The spinless Salpeter equation for a particle of mass 1 in a hollow Gaussian well

In the continuum in three dimensions (ħ = c = 1), H = √(p² + 1) + V(r), with V = −0.3r²e^(−0.08r²). Bound the lowest level E for ℓ = 0, 1 and 2. Gaps are relative to the binding energy below 1.

Bounds are rounded outwards (lower ones down, upper ones up). Gaps and other percentages come from the printed numbers.

Two local substitutes for the root give lower bounds. One is Herbst's inequality, which in the sector ℓ is |p| ≥ C/r with C = 2Γ(ℓ/2 + 1)²/Γ(ℓ/2 + ½)². It's applied after √(p² + 1) ≥ s|p| + √(1 − s²) for any s in [0, 1]. The other uses that the square root is operator monotone: for any φ(r), 1 + p² ≥ M = 1 + φ′ + (2ℓ + 2)φ/r − φ², so H ≥ V + √M if M ≥ 0. From above, the root lies below each tangent (1 + p² + μ²)/(2μ), which gives a Schrödinger operator, and Ritz's method can take it exactly in momentum space. All bounds are proved in interval arithmetic. Brackets show the gap to the best bound on the other side.

For ℓ = 0, where the binding energy is about 1.10 (uncertified):
- With C = 2/π and s = 0.18, V + 0.18C/r ≥ −1.348, with its minimum at r ≈ 3.6, and the mass adds about 0.984, so E ≥ −0.37 (25%).
- φ = r/√(100 + r²) gives M = 1 + 3/√(100 + r²) − r²/(100 + r²) − r²/(100 + r²)^(3/2) and E ≥ −0.31 (20%), tightest at r ≈ 3.6.
- φ = 7r/√(100 + r²) − 8r/(10 + r) gives M = 1 + 21/√(100 + r²) − 24/(10 + r) − 49r²/(100 + r²) + 112r²/((10 + r)√(100 + r²)) + 8r/(10 + r)² − 64r²/(10 + r)² − 7r²/(100 + r²)^(3/2) and E ≥ −0.28 (17%), tightest at r ≈ 3.6.
- The best φ solves a Klein–Gordon problem: a validated node count shows 1 + p² ≥ max(−0.1015 − V, 0)², so E ≥ −0.1015 (0.62%).
- The nonrelativistic tangent μ = 1 adds 1 to the level of p²/2 + V, at most −1.07311, so E ≤ −0.0731 (2.6%).
- The tangent μ = 1.14 adds about 1.00860 to the level of p²/2.28 + V, at most −1.09114, so E ≤ −0.0825 (1.7%).
- The radial function e^(−0.41r) has ⟨V⟩ ≈ −0.89585 and ⟨p²⟩ = 0.1681, so Jensen's inequality would put its kinetic term below 1.08079. Its momentum density, ∝ p²/(p² + 0.1681)⁴, gives about 1.07563, so E ≤ 0.1798 (26%).
- Polynomials of 4, 6 and 8 terms times e^(−2.5r) give E ≤ 0.3505, −0.0652 and −0.0947 (1.6 s).
So −0.1015 ≤ E ≤ −0.0947, a gap of 0.62%.

For ℓ = 1, where the binding energy is about 1.02 (uncertified):
- With C = π/2 and s = 0.4, V + 0.4C/r ≥ −1.205, with its minimum at r ≈ 3.6, and the mass adds about 0.917, so E ≥ −0.29 (27%).
- φ = 19r/(100 + r²) gives M = 1 + 95/(100 + r²) − 399r²/(100 + r²)² and E ≥ −0.19 (17%), tightest at r ≈ 3.8.
- φ = 43r/(100 + r²) − r/√(4 + r²) gives M = 1 − 5/√(4 + r²) − r²/(4 + r²) + 215/(100 + r²) + r²/(4 + r²)^(3/2) + 86r²/((100 + r²)√(4 + r²)) − 1935r²/(100 + r²)² and E ≥ −0.14 (12%), tightest at r ≈ 3.7.
- The best φ gives E ≥ −0.0219 (0.45%).
- The nonrelativistic tangent μ = 1 adds 1 to the level of p²/2 + V, at most −0.98278, so E ≤ 0.0173 (3.8%).
- The tangent μ = 1.23 adds about 1.02150 to the level of p²/2.46 + V, at most −1.02819, so E ≤ −0.0066 (1.5%).
- The radial function r e^(−0.65r) has ⟨V⟩ ≈ −1.00900 and ⟨p²⟩ = 0.4225, so Jensen's inequality would put its kinetic term below 1.19269. Its momentum density, ∝ p⁴/(p² + 0.4225)⁶, gives about 1.18128, so E ≤ 0.1723 (19%).
- Polynomials of 4, 6 and 8 terms times r e^(−2.5r) give E ≤ 0.2135, −0.0153 and −0.0173 (1.7 s).
So −0.0219 ≤ E ≤ −0.0173, a gap of 0.45%. The last Ritz step gained 43% of that.

For ℓ = 2, where the binding energy is about 0.895 (uncertified):
- With C = 8/π and s = 0.56, V + 0.56C/r ≥ −0.9895, with its minimum at r ≈ 3.8, and the mass adds about 0.82849, so E ≥ −0.162 (30%).
- φ = 25r/(100 + r²) gives M = 1 + 175/(100 + r²) − 675r²/(100 + r²)² and E ≥ −0.031 (15%), tightest at r ≈ 3.9.
- φ = 42r/(100 + r²) − r/(2 + r) gives M = 1 − 7/(2 + r) + r/(2 + r)² − r²/(2 + r)² + 294/(100 + r²) + 84r²/((2 + r)(100 + r²)) − 1848r²/(100 + r²)² and E ≥ −0.010 (13%), tightest at r ≈ 3.8.
- The best φ gives E ≥ 0.1022 (0.40%).
- The nonrelativistic tangent μ = 1 adds 1 to the level of p²/2 + V, at most −0.82853, so E ≤ 0.1715 (7.7%).
- The tangent μ = 1.35 adds about 1.04537 to the level of p²/2.7 + V, at most −0.92885, so E ≤ 0.1166 (1.6%).
- The radial function r² e^(−0.86r) has ⟨V⟩ ≈ −1.05455 and ⟨p²⟩ = 0.7396, so Jensen's inequality would put its kinetic term below 1.31894. Its momentum density, ∝ p⁶/(p² + 0.7396)⁸, gives about 1.30176, so E ≤ 0.2473 (16%).
- Polynomials of 4, 6 and 8 terms times r² e^(−3r) give E ≤ 0.4369, 0.1239 and 0.1058 (1.8 s).
So 0.1022 ≤ E ≤ 0.1058, a gap of 0.40%.

The step from ℓ = 0 to ℓ = 1 is therefore between 0.072 and 0.085.